How heavy must a charge −2/3 be to bind to a one-electron ion of nuclear charge 12/13?

In atomic units and in the continuum, two distinguishable particles around a fixed centre 3 have H = p₁²/2 + p₂²/(2m) − 12/(13r₁₃) − 8/(13r₂₃) + 2/(3r₁₂). Bound m*, the infimum of the masses m for which H has a level below its continuum.

Final and intermediate bounds are rounded outwards (lower ones down, upper ones up), with their coefficients rounded in the safe direction. Gaps come from the printed bounds.

1. Projection. For m ≤ 27/16 the threshold is −72/169, and states with particle 1 outside e^(−12r/13) have at least −18/169 − 32m/169 ≥ −72/169. With P the projector on that orbital, 1/r₁₂ ≥ P/√(r² + 1.88²), where r = r₂₃, by Cauchy–Schwarz and ⟨r₁₃²⟩ = 169/48 ≤ 1.88². So nothing binds unless particle 2 binds in −W, with rW = (2/3)(12/13 − u/√(1 + u²)) and u = r/1.88. W is positive only for u < 2.4.

2. Hardy. Nothing binds if r²W ≤ 1/(8m). The slope of u²/√(1 + u²) is u(u² + 2)/(1 + u²)^(3/2), which rises until u = √2 and then stays above 1. The maximum of (12/13)u − u²/√(1 + u²) lies at or below u = 0.65, since 0.65·2.4225/1.4225^(3/2) ≥ 12/13. There it equals u²/(1 + u²)^(3/2), which increases up to √2. So it's at most 0.65²/1.4225^(3/2) ≤ 0.250, and m* ≥ 1/(8·(2/3)·1.88·0.250) = 75/188 ≥ 0.398.

3. Bargmann. Binding needs 2m∫rW₊dr > 1. The integral is (2/3)·1.88·[(12/13)u − √(1 + u²)] between 0 and 2.4, or 752/975, so m* ≥ 1/(2·(752/975)) = 975/1504 ≥ 0.648.

4. Glaser, Grosse, Martin and Thirring. Binding needs 6m²∫r³W₊²dr ≥ 1. Here ∫u(12/13 − u/√(1 + u²))₊²du = (313/338)·2.4² − (12/13)·(2.4·2.6 − ln(5)) − ln(2.6) ≤ 0.105, so m* ≥ 1/((2/3)·1.88·√(6·0.105)) ≥ 1.005.

5. Binding at m = 1.7. The two atoms now lie at −72/169 and −272/845, and E is the bottom of H's spectrum. Any state's mean energy bounds E from above. Put r₁₂ = x + y, r₁₃ = x + z, r₂₃ = y + z, with volume r₁₂r₁₃r₂₃ dx dy dz. For the weight exp(−αx − βy − γz), let Π = αβγ. In units of 1/Π³, the overlap (the integral of 1) is 2(α + β + γ)(αβ + αγ + βγ) − 4Π, and the integral of 1/r₁₂ is 2α²β² + (α + β + γ)Π. By parts, ψ = e^(−F) has ⟨p²⟩ = ⟨∇²F⟩/2. Between two exponentials with exponents a, b and a′, b′ at a particle, its p² gives (a + b)(a′ + b′) − (ab′ + a′b)(1 − cos θ), with θ the angle there, and the integral of 1 − cos θ₁ is 4α²(β + γ). Take ψ = φ + χ/2, with φ = exp(2r₁₂ − 7r₁₃ − 12r₂₃) and χ = exp(r₁₂ − 10r₁₃ − 4r₂₃).
φ² has (α, β, γ) = (10, 20, 38), Π = 7600 and overlap 2·68·1340 − 4·7600 = 151840. 1/r₁₂ gives 2·200² + 516800 = 596800, 1/r₁₃ gives 2·380² + 516800 = 805600 and 1/r₂₃ gives 2·760² + 516800 = 1672000.
Then p₁² gives −2·596800 + 7·805600 = 4445600 and p₂² gives −2·596800 + 12·1672000 = 18870400. The kinetic energy is (1/2)·4445600 + (5/17)·18870400 = 132139600/17 and the net attraction is −(2/3)·596800 + (12/13)·805600 + (8/13)·1672000 = 53612800/39.
φχ has (α, β, γ) = (14, 13, 33), Π = 6006 and overlap 2·60·1073 − 4·6006 = 104736. 1/r₁₂ gives 2·182² + 360360 = 426608, 1/r₁₃ gives 2·462² + 360360 = 787248 and 1/r₂₃ gives 2·429² + 360360 = 728442. The three 1 − cos θ give 36064, 31772 and 117612.
Then p₁² gives 45·104736 + 27·36064 = 5686848 and p₂² gives 30·104736 + 20·31772 = 3777520. The kinetic energy is (1/2)·5686848 + (5/17)·3777520 = 67225808/17 and the net attraction is −(2/3)·426608 + (12/13)·787248 + (8/13)·728442 = 34731728/39.
χ² has (α, β, γ) = (18, 6, 28), Π = 3024 and overlap 2·52·780 − 4·3024 = 69024. 1/r₁₂ gives 2·108² + 157248 = 180576, 1/r₁₃ gives 2·504² + 157248 = 665280 and 1/r₂₃ gives 2·168² + 157248 = 213696.
Then p₁² gives −180576 + 10·665280 = 6472224 and p₂² gives −180576 + 4·213696 = 674208. The kinetic energy is (1/2)·6472224 + (5/17)·674208 = 58384944/17 and the net attraction is −(2/3)·180576 + (12/13)·665280 + (8/13)·213696 = 8127936/13.
Relative to φ², the other two have the weights (3800/3003)³ ≈ 2.02621158 and (1/4)·(475/189)³ ≈ 3.96858261. The sums are about 637984.742 for the norm, 29415222.6 for the kinetic energy and 5660404.77 for the attraction.
Multiplying the exponents by λ gives ⟨H⟩ ≤ 46.1065λ² − 8.87231λ. At λ ≈ 0.09622, E ≤ −8.87231²/(4·46.1065) ≤ −0.42682. That is below −72/169.

Result: 1.005 ≤ m* ≤ 1.7. Relative to the mass at which the two atoms are degenerate, 9/4, the gaps are 57.9% (Hardy), 46.8% (Bargmann) and 30.9% (squared potential).

Second case. Two distinguishable particles around a fixed centre 3 have H = p₁²/2 + p₂²/(2m) − 12/(13r₁₃) − 9/(13r₂₃) + 3/(4r₁₂).

1. Projection. For m ≤ 4/3 the threshold is −72/169, and states with particle 1 outside e^(−12r/13) have at least −18/169 − 81m/338 ≥ −72/169. With P the projector on that orbital, 1/r₁₂ ≥ P/√(r² + 1.88²), where r = r₂₃, by Cauchy–Schwarz and ⟨r₁₃²⟩ = 169/48 ≤ 1.88². So nothing binds unless particle 2 binds in −W, with rW = (3/4)(12/13 − u/√(1 + u²)) and u = r/1.88. W is positive only for u < 2.4.

2. Hardy. Nothing binds if r²W ≤ 1/(8m). The maximum of (12/13)u − u²/√(1 + u²) lies at or below u = 0.65, since 0.65·2.4225/1.4225^(3/2) ≥ 12/13. There it equals u²/(1 + u²)^(3/2), which increases up to √2. So it's at most 0.65²/1.4225^(3/2) ≤ 0.250, and m* ≥ 1/(8·(3/4)·1.88·0.250) = 50/141 ≥ 0.354.

3. Bargmann. Binding needs 2m∫rW₊dr > 1. The integral is (3/4)·1.88·[(12/13)u − √(1 + u²)] between 0 and 2.4, or 282/325, so m* ≥ 1/(2·(282/325)) = 325/564 ≥ 0.576.

4. Glaser, Grosse, Martin and Thirring. Binding needs 6m²∫r³W₊²dr ≥ 1. Here ∫u(12/13 − u/√(1 + u²))₊²du = (313/338)·2.4² − (12/13)·(2.4·2.6 − ln(5)) − ln(2.6) ≤ 0.105, so m* ≥ 1/((3/4)·1.88·√(6·0.105)) ≥ 0.893.

5. Binding at m = 1.5. The two atoms now lie at −72/169 and −243/676, and E is the bottom of H's spectrum. Take ψ = φ + 2χ/3, with φ = exp(2r₁₂ − 6r₁₃ − 11r₂₃) and χ = exp(r₁₂ − 9r₁₃ − 4r₂₃).
φ² has (α, β, γ) = (8, 18, 34), Π = 4896 and overlap 2·60·1028 − 4·4896 = 103776. 1/r₁₂ gives 2·144² + 293760 = 335232, 1/r₁₃ gives 2·272² + 293760 = 441728 and 1/r₂₃ gives 2·612² + 293760 = 1042848.
Then p₁² gives −2·335232 + 6·441728 = 1979904 and p₂² gives −2·335232 + 11·1042848 = 10800864. The kinetic energy is (1/2)·1979904 + (1/3)·10800864 = 4590240 and the net attraction is −(3/4)·335232 + (12/13)·441728 + (9/13)·1042848 = 11417856/13.
φχ has (α, β, γ) = (12, 12, 30), Π = 4320 and overlap 2·54·864 − 4·4320 = 76032. 1/r₁₂ gives 2·144² + 233280 = 274752, 1/r₁₃ gives 2·360² + 233280 = 492480 and 1/r₂₃ gives 2·360² + 233280 = 492480. The three 1 − cos θ give 24192, 24192 and 86400.
Then p₁² gives 32·76032 + 24·24192 = 3013632 and p₂² gives 27·76032 + 19·24192 = 2512512. The kinetic energy is (1/2)·3013632 + (1/3)·2512512 = 2344320 and the net attraction is −(3/4)·274752 + (12/13)·492480 + (9/13)·492480 = 7663248/13.
χ² has (α, β, γ) = (16, 6, 26), Π = 2496 and overlap 2·48·668 − 4·2496 = 54144. 1/r₁₂ gives 2·96² + 119808 = 138240, 1/r₁₃ gives 2·416² + 119808 = 465920 and 1/r₂₃ gives 2·156² + 119808 = 168480.
Then p₁² gives −138240 + 9·465920 = 4055040 and p₂² gives −138240 + 4·168480 = 535680. The kinetic energy is (1/2)·4055040 + (1/3)·535680 = 2206080 and the net attraction is −(3/4)·138240 + (12/13)·465920 + (9/13)·168480 = 443040.
Relative to φ², the other two have the weights (4/3)·(17/15)³ ≈ 1.940938 and (4/9)·(51/26)³ ≈ 3.354347. The sums are about 432967.2 for the norm, 16540380 for the kinetic energy and 3508552 for the attraction.
Multiplying the exponents by λ gives ⟨H⟩ ≤ 38.2024λ² − 8.10350λ. At λ ≈ 0.1061, E ≤ −8.10350²/(4·38.2024) ≤ −0.42972. That is below −72/169.

Result: 0.893 ≤ m* ≤ 1.5. Relative to the mass at which the two atoms are degenerate, 16/9, the gaps are 64.5% (Hardy), 52.0% (Bargmann) and 34.1% (squared potential).